Band bottom of a hexagonal array of antidots with space group P6₃/mmc

A particle in the infinite continuum has H = −∇²/(4π²) + V. The cell is spanned by two unit vectors 120° apart and a perpendicular one of length 1.6. With centres in fractional coordinates, V = 0.3 in balls of radius 0.3 centred at (1/3, 2/3, 1/4) and (2/3, 1/3, 3/4); and V = 0 elsewhere. Bound its least energy E₀.

Bounds are rounded outwards (lower ones down, upper ones up), and each term in a sum's upper bound is rounded up. Percentage widths come from the printed numbers.

The balls fill f = 2×(4π/3)×0.3³/(1.6×√3/2) ≈ 0.163242 of the cell. So ⟨V⟩ ≈ 0.0489726, its variance is σ² ≈ 0.012293, and 0 ≤ E₀ ≤ 0.04898. Wave vectors are listed in the reciprocal basis, so exp(2πi G·r) is periodic for integers G = (h, j, l), and |G|² = (4/3)[h² + hj + j² + (75/256)l²]. The ground state is periodic, and every wave but the constant has kinetic energy t = |G|² ≥ 0.390625. Temple's bound is ⟨V⟩ − σ²/(0.390625 − ⟨V⟩) ≥ 0.0129. Capping all those t at 0.390625 lowers H to 0.390625 + V minus 0.390625 times the projector on the constant. So E is a lower bound if 0.390625 + V − E is positive, with harmonic mean at least 0.390625. At E = 0.0289 that mean is 1/(0.163242/0.661725 + 0.836758/0.361725) ≈ 0.390635.

The Fourier coefficients are V(G) = V f F S, where F = 3(sin x − x cos x)/x³ at x = 2π|G| × radius, and S is the mean of exp(−2πi G·r) over the centres. Let w sum |V(G)|² over a set of equivalent G, so that by Parseval the w total σ². Among the first shells, it vanishes for (0, 0, 1), (0, 0, 3) and (1, 1, 1). Off the constant, H ≥ t, so by the Schur complement any E below 0.390625 with Σ w/(t − E) ≤ ⟨V⟩ − E is a lower bound. Try E = 0.04279, with F and w calculated from unrounded values:

G | count | t | x | F | S | w | w/(t − 0.04279) ≤
(1, 0, 0) | 6 | 4/3 | 2.18 | 0.600 | −0.5 | 0.001294 | 0.001003
(0, 0, 2) | 2 | 1.5625 | 2.36 | 0.544 | −1 | 0.001421 | 0.000936
(1, 0, 1) | 12 | 331/192 | 2.47 | 0.507 | −0.866 | 0.005554 | 0.003304
(1, 0, 2) | 12 | 139/48 | 3.21 | 0.285 | 0.5 | 0.000584 | 0.000205
(1, 1, 0) | 6 | 4 | 3.77 | 0.138 | 1 | 0.0002735 | 0.000070

The remaining 0.003167, or 26% of σ², has t ≥ 931/192 and adds at most 0.000659. The total, 0.006177, is under ⟨V⟩ − E ≥ 0.006182, so E₀ ≥ 0.04279, which beats 0.0289.

Now keep all waves below t = Λ, and write [g] for a function's matrix in them. Schur's bound subtracts ([V²] − [V]²)/(Λ − E) from [V]. Capping the kinetic energy at Λ replaces [V] by [1/(Λ + V − E)]⁻¹ − Λ + E, since a positive g is at least [1/g]⁻¹. Either way, E is a lower bound if t plus that matrix has no eigenvalue below E.

waves | Λ | Ritz (upper) | Schur | capped | width/(⟨V⟩ − E₀) | time
1 | 0.391 | 0.049 | 0.016 | 0.028 | 417% | 2 ms
23 | 2.90 | 0.0443 | 0.0430 | 0.0431 | 24% | 3 ms
43 | 4.39 | 0.04409 | 0.04342 | 0.04345 | 13% | 4 ms
135 | 8.85 | 0.04407 | 0.04375 | 0.04376 | 6.2% | 18 ms
391 | 52/3 | 0.043962 | 0.043867 | 0.043868 | 1.9% | 0.2 s
989 | 31.1 | 0.043942 | 0.043904 | 0.043904 | 0.76% | 2.0 s

So 0.043904 ≤ E₀ ≤ 0.043942. The table's percentages take ⟨V⟩ − E₀ as 0.0050306. From 135 waves on, the width falls about as Λ^−1.7. The Ritz state has kinetic energy 0.0046, and 13% of its weight in the balls, which fill 16%.

Second-order perturbation theory has Σw/t ≈ 0.000971 + 0.000909 + 0.003222 + 0.000202 + 0.000068, plus at most 0.000654. Its energy, in [0.04294, 0.04361], is provably too low.

At other strengths:

V scaled by | ⟨V⟩ | capped, one wave | E₀ from 391 waves
−1 | −0.04897 | −0.10024 | [−0.05518, −0.05506]
0.25 | 0.01224 | 0.01050 | [0.011900, 0.011907]
1 | 0.04897 | 0.02890 | [0.043868, 0.043962]
4 | 0.19589 | 0.04965 | [0.1326, 0.1339]